Ising asymmetric ladder, with J₁, J₂, J₃, J₄ and h

Each cell of an infinite asymmetric ladder has spins a and b, each ±1. A prime marks a spin of the previous cell, and a double prime one of the cell before that. The energy is the sum over cells of w = J₁ab + J₂aa′ + J₃bb′ + J₄aa″ − h(a + b). Bound the least energy per cell, E₀, over all sequences, for (J₁, J₂, J₃, J₄, h) = (2, −1, 3, 3, 6), (9, 3, 4, 6, 17) and (3, 1, 4, 7, 5).

Write a cell (a, b) as U = ++, X = +−, Y = −+ or D = −−. A sequence is a walk v → v′ on 16 states, the last two cells, and w(x) is the cost of appending x. For any function u, u(v′) − u(v) telescopes, so E₀ ≥ min [w + u(v′) − u(v)] over all steps. Any cycle's mean cost is an upper bound, and the best u reaches the minimum mean cycle.

For (2, −1, 3, 3, 6), no step is cheaper than appending U to YX, so E₀ ≥ 2 − 1 − 3 − 3 − 12 = −17. Howard's policy iteration chooses one step p from each state, at first the cheapest. It keeps the best cycle, reroutes the states that miss it, and solves u(v) = w − (cycle mean) + u(v′) along p. The next round takes the steps of least w + u(v′). The table gives each round's p, after rerouting, and its u.

v | w(U) | w(X) | w(Y) | w(D) | p₁ | u₁ | p₂ | u₂ | p₃ | u₃ | p₄ | u₄
UU | −5 | −3 | −1 | 9 | U | 0 | X | 4 | X | 4 | X | 22/5
UX | −11 | 3 | −7 | 15 | U | −6 | U | 0 | U | 0 | Y | 0
UY | −3 | −1 | −3 | 7 | U | −4 | X | 0 | Y | −2 | Y | −2/5
UD | −9 | 5 | −9 | 13 | U | −10 | Y | −8 | Y | −8 | Y | −32/5
XU | −5 | −3 | −1 | 9 | U | 0 | X | 4 | X | 4 | X | 22/5
XX | −11 | 3 | −7 | 15 | U | −6 | U | 0 | U | 0 | Y | 0
XY | −3 | −1 | −3 | 7 | U | −4 | X | 0 | Y | −2 | Y | −2/5
XD | −9 | 5 | −9 | 13 | U | −10 | Y | −8 | Y | −8 | Y | −32/5
YU | −11 | −9 | 5 | 15 | U | −6 | X | −2 | X | −2 | X | −8/5
YX | −17 | −3 | −1 | 21 | U | −12 | U | −6 | U | −6 | U | −26/5
YY | −9 | −7 | 3 | 13 | U | −10 | X | −6 | X | −6 | X | −24/5
YD | −15 | −1 | −3 | 19 | U | −16 | U | −10 | U | −10 | U | −46/5
DU | −11 | −9 | 5 | 15 | U | −6 | X | −2 | X | −2 | X | −8/5
DX | −17 | −3 | −1 | 21 | U | −12 | U | −6 | U | −6 | U | −26/5
DY | −9 | −7 | 3 | 13 | U | −10 | X | −6 | X | −6 | X | −24/5
DD | −15 | −1 | −3 | 19 | U | −16 | U | −10 | U | −10 | U | −46/5

Gaps are relative to the full range of the energy per cell, from the minimum to the maximum mean cycle, 132/5.
Round 1: repeating (U) gives E₀ ≤ −5. A worst step, UU → UX, gives E₀ ≥ −3 − 6 = −9, a gap of 15%.
Round 2: repeating (UX) gives E₀ ≤ −7. A worst step, UY → YY, gives E₀ ≥ −3 − 6 = −9, a gap of 7.6%.
Round 3: repeating (UX) gives E₀ ≤ −7. A worst step, UX → XY, gives E₀ ≥ −7 − 2 = −9, a gap of 7.6%.
Round 4: repeating (YYXUX) gives E₀ ≤ −37/5. Take u = u₄. Then no excess Δ = w + u(v′) − u(v) + 37/5 is negative:

v | u | Δ(U) | Δ(X) | Δ(Y) | Δ(D)
UU | 22/5 | 12/5 | 0 | 8/5 | 28/5
UX | 0 | 4/5 | 52/5 | 0 | 16
UY | −2/5 | 16/5 | 8/5 | 0 | 28/5
UD | −32/5 | 16/5 | 68/5 | 0 | 88/5
XU | 22/5 | 12/5 | 0 | 8/5 | 28/5
XX | 0 | 4/5 | 52/5 | 0 | 16
XY | −2/5 | 16/5 | 8/5 | 0 | 28/5
XD | −32/5 | 16/5 | 68/5 | 0 | 88/5
YU | −8/5 | 12/5 | 0 | 68/5 | 88/5
YX | −26/5 | 0 | 48/5 | 56/5 | 136/5
YY | −24/5 | 8/5 | 0 | 52/5 | 16
YD | −46/5 | 0 | 52/5 | 44/5 | 132/5
DU | −8/5 | 12/5 | 0 | 68/5 | 88/5
DX | −26/5 | 0 | 48/5 | 56/5 | 136/5
DY | −24/5 | 8/5 | 0 | 52/5 | 16
DD | −46/5 | 0 | 52/5 | 44/5 | 132/5

Δ vanishes along YX → XU → UX → XY → YY → YX, which repeats (UXYYX), so E₀ = (J₂ − 3J₁ − 3J₃ − 3J₄ − 2h)/5 = −37/5. No other cycle ties. A cheapest fault, …(UXYYX) UXUXYYX (UXYYX)…, pays 4/5 on UX → XU. Now vary J₂ alone. As E₀ is concave, certificates at the crossings and limits (not shown) prove the whole table.

a ground state | E₀ | range
(UX) | J₂ − 6 | J₂ ≤ −3/2
(UXYYX) | (J₂ − 36)/5 | −3/2 ≤ J₂ ≤ 1
(UXY) | (−20 − J₂)/3 | 1 ≤ J₂ ≤ 7
(XY) | −2 − J₂ | J₂ ≥ 7

For (9, 3, 4, 6, 17), no step is cheaper than appending U to YD, so E₀ ≥ 9 − 3 − 4 − 6 − 34 = −38.

v | w(U) | w(X) | w(Y) | w(D) | p₁ | u₁ | p₂ | u₂
UU | −12 | −4 | −14 | 30 | Y | 0 | Y | 0
UX | −20 | 4 | −22 | 38 | Y | −8 | Y | −8
UY | −18 | −10 | −8 | 36 | U | −14/3 | Y | −5
UD | −26 | −2 | −16 | 44 | U | −38/3 | Y | −13
XU | −12 | −4 | −14 | 30 | Y | 0 | Y | 0
XX | −20 | 4 | −22 | 38 | Y | −8 | Y | −8
XY | −18 | −10 | −8 | 36 | U | −14/3 | Y | −5
XD | −26 | −2 | −16 | 44 | U | −38/3 | Y | −13
YU | −24 | −16 | −2 | 42 | U | −16/3 | U | −5
YX | −32 | −8 | −10 | 50 | U | −40/3 | U | −13
YY | −30 | −22 | 4 | 48 | U | −50/3 | U | −16
YD | −38 | −14 | −4 | 56 | U | −74/3 | U | −24
DU | −24 | −16 | −2 | 42 | U | −16/3 | U | −5
DX | −32 | −8 | −10 | 50 | U | −40/3 | U | −13
DY | −30 | −22 | 4 | 48 | U | −50/3 | U | −16
DD | −38 | −14 | −4 | 56 | U | −74/3 | U | −24

Gaps are relative to the full range, 75.
Round 1: repeating (YUU) gives E₀ ≤ −56/3. A worst step, UY → YY, gives E₀ ≥ −8 − 50/3 + 14/3 = −20, a gap of 1.8%.
Round 2: repeating (YYUU) gives E₀ ≤ −19. Take u = u₂. Then no excess Δ = w + u(v′) − u(v) + 19 is negative:

v | u | Δ(U) | Δ(X) | Δ(Y) | Δ(D)
UU | 0 | 7 | 7 | 0 | 36
UX | −8 | 7 | 23 | 0 | 52
UY | −5 | 1 | 1 | 0 | 36
UD | −13 | 1 | 17 | 0 | 52
XU | 0 | 7 | 7 | 0 | 36
XX | −8 | 7 | 23 | 0 | 52
XY | −5 | 1 | 1 | 0 | 36
XD | −13 | 1 | 17 | 0 | 52
YU | −5 | 0 | 0 | 17 | 53
YX | −13 | 0 | 16 | 17 | 69
YY | −16 | 0 | 0 | 23 | 59
YD | −24 | 0 | 16 | 23 | 75
DU | −5 | 0 | 0 | 17 | 53
DX | −13 | 0 | 16 | 17 | 69
DY | −16 | 0 | 0 | 23 | 59
DD | −24 | 0 | 16 | 23 | 75

Δ vanishes along YY → YU → UU → UY → YY, which repeats (UUYY), so E₀ = J₃ − J₄ − h = −19. Other cycles, such as (UXYY) and (UYYX), have no excess either. In all, 10 steps on 8 states lie on such cycles. The largest eigenvalue of their adjacency matrix is the root 1.3161 of x⁴ − 3, whose logarithm, 0.275, is the residual entropy per cell. Now vary h ≥ 0 alone.

a ground state | E₀ | range
(XXYY) | −15 | 0 ≤ h ≤ 9
(UXYY) | (−21 − h)/2 | 9 ≤ h ≤ 17
(UUYY) | −2 − h | 17 ≤ h ≤ 18
(UUY) | (12 − 4h)/3 | 18 ≤ h ≤ 27
(U) | 22 − 2h | h ≥ 27

For (3, 1, 4, 7, 5), no step is cheaper than appending U to YD, so E₀ ≥ 3 − 1 − 4 − 7 − 10 = −19.

v | w(U) | w(X) | w(Y) | w(D) | p₁ | u₁
UU | 5 | 1 | −7 | 1 | Y | 4
UX | −3 | 9 | −15 | 9 | Y | −4
UY | 3 | −1 | −5 | 3 | Y | 0
UD | −5 | 7 | −13 | 11 | Y | −8
XU | 5 | 1 | −7 | 1 | Y | 4
XX | −3 | 9 | −15 | 9 | Y | −4
XY | 3 | −1 | −5 | 3 | Y | 0
XD | −5 | 7 | −13 | 11 | Y | −8
YU | −9 | −13 | 7 | 15 | X | −6
YX | −17 | −5 | −1 | 23 | U | −2
YY | −11 | −15 | 9 | 17 | X | −6
YD | −19 | −7 | 1 | 25 | U | −14
DU | −9 | −13 | 7 | 15 | X | −6
DX | −17 | −5 | −1 | 23 | U | −2
DY | −11 | −15 | 9 | 17 | X | −6
DD | −19 | −7 | 1 | 25 | U | −14

Round 1: repeating (YXUY) gives E₀ ≤ −11. Take u = u₁. Then no excess Δ = w + u(v′) − u(v) + 11 is negative:

v | u | Δ(U) | Δ(X) | Δ(Y) | Δ(D)
UU | 4 | 16 | 4 | 0 | 0
UX | −4 | 16 | 20 | 0 | 16
UY | 0 | 8 | 8 | 0 | 0
UD | −8 | 8 | 24 | 0 | 16
XU | 4 | 16 | 4 | 0 | 0
XX | −4 | 16 | 20 | 0 | 16
XY | 0 | 8 | 8 | 0 | 0
XD | −8 | 8 | 24 | 0 | 16
YU | −6 | 12 | 0 | 24 | 24
YX | −2 | 0 | 4 | 12 | 28
YY | −6 | 0 | 0 | 20 | 20
YD | −14 | 0 | 16 | 20 | 36
DU | −6 | 12 | 0 | 24 | 24
DX | −2 | 0 | 4 | 12 | 28
DY | −6 | 0 | 0 | 20 | 20
DD | −14 | 0 | 16 | 20 | 36

Δ vanishes along YY → YU → UX → XY → YY, which repeats (UXYY), so E₀ = (−J₁ − 2J₄ − h)/2 = −11. Other cycles, such as (UDYX), (UXYD), (UYYX) and (UXYYXUDY), have no excess either. In all, 16 steps on 11 states lie on such cycles. The largest eigenvalue of their adjacency matrix is the root 1.3899 of x⁸ − 4x⁴ + 1, whose logarithm, 0.329, is the residual entropy per cell. Now vary h ≥ 0 alone.

a ground state | E₀ | range
(UXYD) | −11 | 0 ≤ h ≤ 5
(UXYY) | (−17 − h)/2 | 5 ≤ h ≤ 11
(UUYY) | −3 − h | 11 ≤ h ≤ 16
(UUY) | (7 − 4h)/3 | 16 ≤ h ≤ 19
(U) | 15 − 2h | h ≥ 19